Is there a complete gap above band 2 of a rectangular lattice with plane group pg?

An atom in the infinite continuum has H = −∇² + V with

V = −1.5 cos x − sin x cos y − sin 2x sin y.

The coordinates are the phases bᵢ·r of the cell's reciprocal basis, so ∇² = ∂x² + 2∂y², with energies in units of ħ²b₁²/2m. Reciprocal vectors G = (h, j) have integer entries, and |G|² = h² + 2j². Bound Δ = min E₃(k) − max E₂(k), over the whole Brillouin zone of the primitive cell.

Bounds are rounded outwards (lower ones down, upper ones up), and squared distances are rounded up. Percentages and bounds on Δ come from the printed numbers, unless marked “before rounding” or “by slope”.

Term by term V ≥ −(1.5×1 + 1×1 + 1×1) = −3.5, and subdividing the cell proves V ≥ v = −2.34. Treated as separate oscillators (uncertified), the wells give Δ ≈ 2.1.

well at (in units of π) | per primitive cell | V | curvatures κ | quanta √(2κ) | lowest level
(0.20, 0.32) | 2 | −2.33 | 2.15, 4.89 | 2.07, 3.13 | 0.27

Symmetry and time reversal leave 1/4 of the zone, a quadrilateral with corners Γ = (0, 0), X = (1/2, 0), Y = (0, 1/2) and S = (1/2, 1/2), where |k|² ≤ 3/4. Plane waves up to a cutoff give upper bounds. On the rest H(k) ≥ d(G) = (|G| − |k|max)² − 2.34. If every d exceeds 1.3, subtracting Σ V|G⟩⟨G|V/(d − 1.3) over them (Schur) gives a lower matrix, whose levels below 1.3 are lower bounds at every k. Where a coarse search puts the edges, the two matrices give:

G² up to | waves | least d | E₂ at Γ | E₃ at (1/2, 3/10)
4 | 11 | (√6 − 0.866)² − 2.34 ≈ 0.2 | ≤ 0.462, no lower bound | ≤ 0.907, no lower bound
11 | 27 | (√12 − 0.866)² − 2.34 ≈ 4.4 | [0.419, 0.437] | [0.8200, 0.8295]
22 | 51 | (√24 − 0.866)² − 2.34 ≈ 13.9 | [0.431296, 0.431346] | [0.82521, 0.82544]
44 | 101 | (√48 − 0.866)² − 2.34 ≈ 34.4 | [0.431318, 0.431319] | [0.825280, 0.825281]

With 101 waves, the symmetry points and corners show that Δ ≤ 1.059 − 0.431 = 0.628:

k | levels for V = 0 | lower bands, roughly | E₂ | E₃
Γ | 0, 1 (×2) | −0.81 | [0.431, 0.432] | [1.237, 1.238]
X | 1/4 (×2), 9/4 (×6) | −0.79 | [0.330, 0.331] | [1.228, 1.229]
Y | 1/2 (×2), 3/2 (×4) | −0.34 | [−0.341, −0.340] | [1.213, 1.214]
S | 3/4 (×4) | −0.33 | [−0.331, −0.330] | [1.058, 1.059]

In between, use that H(k) − |k|² is affine in k. Cut the domain into six cells and freeze the two lowest states of each centre. Their top Ritz value is at least E₂ and convex in k, so the corners prove E₂ ≤ 0.624:

corners | top Ritz value there
Γ, (0, 1/4), (1/4, 1/4) | 0.624, 0.227, 0.238
Γ, X, (1/4, 1/4) | 0.580, 0.448, 0.341
(0, 1/4), Y, (1/4, 1/4) | 0.194, −0.288, 0.216
(1/4, 1/4), Y, S | 0.213, −0.246, −0.232
(1/4, 1/4), X, (1/2, 1/4) | 0.262, 0.497, 0.208
(1/4, 1/4), (1/2, 1/4), S | 0.209, 0.186, −0.267

For E₃, cut the domain afresh, and in each cell add to the lower matrix a large multiple of the projector on the centre's two lowest states. That has rank two, so the least eigenvalue μ is still at most E₃. For any point c, μ − |k − c|² is concave in k, so its least value at the corners bounds the whole cell. With rounded entries this gives E₃ ≥ 0.733:

corners | μ there | c | squared distance to c | least difference
Γ, Y, (1/4, 1/4) | 0.926, 1.078, 0.857 | (0.17, 0.17) | 0.087, 0.247, 0.020 | 0.831
Γ, (1/4, 0), (1/4, 1/4) | 1.190, 1.192, 0.733 | (1/4, 1/4) | 0.188, 0.125, 0 | 0.733
(1/4, 0), (3/8, 1/8), (1/4, 1/4) | 1.161, 0.959, 0.768 | (1/4, 1/4) | 0.125, 0.047, 0 | 0.768
(1/4, 0), X, (3/8, 1/8) | 1.222, 1.222, 0.935 | (3/8, 1/8) | 0.047, 0.047, 0 | 0.935
(1/4, 1/4), Y, S | 0.828, 1.135, 0.972 | (0.28, 0.28) | 0.003, 0.176, 0.146 | 0.825
(1/4, 1/4), X, S | 0.856, 0.897, 0.879 | (0.5, 0.26) | 0.063, 0.136, 0.116 | 0.761

Conversely, E₂ ≥ 0.43131839 at Γ and E₃ ≤ 0.81621905 at about (0.500, 0.261), found by the bisection below, so Δ ≤ 0.38490066. The slack is the distance to that, as a share of its size. Now bisect the worst cell repeatedly, each half keeping its parent's bound if that is better. Here the corner values and distances aren't rounded. For comparison, the last column uses only that √(E + 2.34) has slope at most 1 in k, with at least as many cells.

cells | max E₂ ≤ | min E₃ ≥ | Δ ≥ | slack | time | Δ ≥, by slope
2 + 2 | 0.949 | 0.566 | −0.383 | 200% | 30 ms | −2.800
6 + 6 | 0.624 | 0.733 | 0.109 | 72% | 0.1 s | −1.323
24 + 24 | 0.4328 | 0.8094 | 0.3766 | 2.2% | 0.7 s | −0.375
100 + 100 | 0.43131841 | 0.81621899 | 0.38490058 | 2.1×10⁻⁵% | 2.8 s | 0.115

So 0.38490058 ≤ Δ ≤ 0.38490066, and the gap is complete. Before rounding, the cutoff's uncertainty in the two levels behind the upper bound makes up 49% of this interval. Discarding the cells whose bounds rule them out puts the maximum within 0.00025 of Γ and the minimum within 0.005 of (0.5, 0.261), up to symmetry, so the gap is indirect. The symmetry points and corners alone overestimate Δ by at least 1.058 − 0.432 − 0.385 = 0.241. The oscillator estimate is about 5.5 times the gap.

The same proof at other depths gives:

V scaled by | max E₂ | min E₃ | Δ
0.25 | [1.017, 1.018] | [0.805, 0.806] | [−0.213, −0.211]
0.5 | [0.865, 0.866] | [0.842, 0.843] | [−0.024, −0.022]
0.75 | [0.681, 0.682] | [0.851, 0.853] | [0.169, 0.172]
1 | [0.43131839, 0.43131841] | [0.81621899, 0.81621905] | [0.38490058, 0.38490066]

The gap opens between 0.5 and 0.75 times this depth.